Four estimates tested against bounds for the Bose–Hubbard model on a tree of five sites

The bonds ⟨ij⟩ are 1–2, 2–3, 2–4, 4–5. N bosons have H = −Σ t(bᵢ†bⱼ + bⱼ†bᵢ) + Σ U nᵢ(nᵢ − 1)/2. On which side of the lowest eigenvalue E₀ do the usual estimates from three moments of a state φ fall?
  (a) N = 2; t = 2; U = −1; φ is built from a configuration of lowest energy
  (b) N = 2; t = 1; U = 3; φ is built from a configuration of lowest energy

Bounds are rounded outwards (lower ones down, upper ones up), while estimates and Ritz values are rounded to the nearest. Percentages come from the rounded numbers as printed.

(a) Use the symmetric wavefunction ψ of the N positions, labelled by the sites' occupations. A hop from a site with n bosons then carries a factor n. No off-diagonal element is positive, so by Perron–Frobenius some ground state is nonnegative and has every symmetry. Up to the site permutation (1 3), the amplitudes (with their weights) are ψ₁ on 20000 (2), ψ₂ on 11000 (4), ψ₃ on 10100 (2), ψ₄ on 10010 (4), ψ₅ on 10001 (4), ψ₆ on 02000 (1), ψ₇ on 01010 (2), ψ₈ on 01001 (2), ψ₉ on 00020 (1), ψ₁₀ on 00011 (2), ψ₁₁ on 00002 (1). The weight w counts the configurations that share an amplitude, times N!/Π nᵢ!. H is symmetric for the squared norm Σ wψ², and ⟨H⟩ = Σ wψ(Hψ)/Σ wψ². On the amplitudes, H acts as
  (Hψ)₁ = −ψ₁ − 4ψ₂
  (Hψ)₂ = −2ψ₁ − 2ψ₃ − 2ψ₄ − 2ψ₆
  (Hψ)₃ = −4ψ₂
  (Hψ)₄ = −2ψ₂ − 2ψ₅ − 2ψ₇
  (Hψ)₅ = −2ψ₄ − 2ψ₈
  (Hψ)₆ = −8ψ₂ − ψ₆ − 4ψ₇
  (Hψ)₇ = −4ψ₄ − 2ψ₆ − 2ψ₈ − 2ψ₉
  (Hψ)₈ = −4ψ₅ − 2ψ₇ − 2ψ₁₀
  (Hψ)₉ = −4ψ₇ − ψ₉ − 4ψ₁₀
  (Hψ)₁₀ = −2ψ₈ − 2ψ₉ − 2ψ₁₁
  (Hψ)₁₁ = −4ψ₁₀ − ψ₁₁

φ = (1, 0, 0, 0, 0, 0, 0, 0, 0, 0, 0) has Hφ = (−1, −2, 0, 0, 0, 0, 0, 0, 0, 0, 0) and H²φ = (9, 2, 8, 4, 0, 16, 0, 0, 0, 0, 0). Its means of H, H² and H³ are −2/2, 18/2, −34/2, so its energy is η = −1, with variance σ² = 8 and third central moment κ = 8. In the span of φ and Hφ, the Ritz values are η + y ± √(y² + σ²) with y = κ/(2σ²), here −1/2 ± √(1/4 + 8) ≈ −3.372, 2.372, and φ's squared overlap with the lower state is p = [1 + y/√(y² + σ²)]/2 ≈ 0.587.

For any positive ψ, the lowest level is a weighted average of the entry-by-entry ratios Hψ/ψ, as the overlap of ψ with that nonnegative ground state shows. So the least ratio is a lower bound (Barta), while ⟨H⟩ is an upper bound. ψ = (13, 21, 11, 15, 8, 42, 29, 15, 25, 13, 8) gives Hψ = (−97, −162, −84, −116, −60, −326, −224, −116, −193, −96, −60), with ratios of about −7.46, −7.71, −7.64, −7.73, −7.5, −7.76, −7.72, −7.73, −7.72, −7.38, −7.5. The least gives E₀ ≥ −163/21 ≥ −7.7620, and ⟨H⟩ = (−2522 − 13608 − 1848 − 6960 − 1920 − 13692 − 12992 − 3480 − 4825 − 2496 − 480)/(338 + 1764 + 242 + 900 + 256 + 1764 + 1682 + 450 + 625 + 338 + 64) ≤ −7.6959.

Hence −7.7620 ≤ E₀ ≤ −7.6959, a gap of 0.99% of the trial energy's depth below the best unsymmetrized configuration (at −1). Numerically (uncertified) E₀ ≈ −7.6976, so the lower bound has 97% of the slack.

Set against that enclosure, the estimates from φ (with the Ritz values and p unrounded) are
  Weinstein, η − σ: −3.828, above E₀
  Temple, η − σ²/(β − η) with the upper Ritz value for β: −3.372, above E₀
  Davidson, which multiplies the lower Ritz value's gain on η by 2 − p: −4.352, above E₀
  connected moments, η − σ⁴/κ: −9.000, below E₀
Temple's formula has returned the lower Ritz value, an upper bound: it needs a β that is at most the second level. Weinstein's interval η ± σ always holds some level, but here not the lowest.

(b) Now
  (Hψ)₁ = 3ψ₁ − 2ψ₂
  (Hψ)₂ = −ψ₁ − ψ₃ − ψ₄ − ψ₆
  (Hψ)₃ = −2ψ₂
  (Hψ)₄ = −ψ₂ − ψ₅ − ψ₇
  (Hψ)₅ = −ψ₄ − ψ₈
  (Hψ)₆ = −4ψ₂ + 3ψ₆ − 2ψ₇
  (Hψ)₇ = −2ψ₄ − ψ₆ − ψ₈ − ψ₉
  (Hψ)₈ = −2ψ₅ − ψ₇ − ψ₁₀
  (Hψ)₉ = −2ψ₇ + 3ψ₉ − 2ψ₁₀
  (Hψ)₁₀ = −ψ₈ − ψ₉ − ψ₁₁
  (Hψ)₁₁ = −2ψ₁₀ + 3ψ₁₁

φ = (0, 1, 0, 0, 0, 0, 0, 0, 0, 0, 0) has Hφ = (−2, 0, −2, −1, 0, −4, 0, 0, 0, 0, 0) and H²φ = (−6, 9, 0, 0, 1, −12, 6, 0, 0, 0, 0). Its means of H, H² and H³ are 0/4, 36/4, 72/4, so η = 0, with σ² = 9 and κ = 18. The Ritz values are 1 ± √(1 + 9) ≈ −2.162, 4.162, and p ≈ 0.658.

ψ = (12, 35, 22, 36, 24, 41, 56, 40, 26, 24, 8) gives Hψ = (−34, −111, −70, −115, −76, −129, −179, −128, −82, −74, −24), with ratios of about −2.83, −3.17, −3.18, −3.19, −3.17, −3.15, −3.20, −3.2, −3.15, −3.08, −3. The least gives E₀ ≥ −16/5 = −3.2, and ⟨H⟩ = (−816 − 15540 − 3080 − 16560 − 7296 − 5289 − 20048 − 10240 − 2132 − 3552 − 192)/(288 + 4900 + 968 + 5184 + 2304 + 1681 + 6272 + 3200 + 676 + 1152 + 64) ≤ −3.1752.

Hence −3.2 ≤ E₀ ≤ −3.1752, a gap of 0.78% of the trial energy's depth below the best unsymmetrized configuration (at 0). Numerically E₀ ≈ −3.1758, so the lower bound has 98% of the slack.

Set against that enclosure, the estimates from φ (with the Ritz values and p unrounded) are
  Weinstein: −3.000, above E₀
  Temple: −2.162, above E₀
  Davidson: −2.902, above E₀
  connected moments: −4.500, below E₀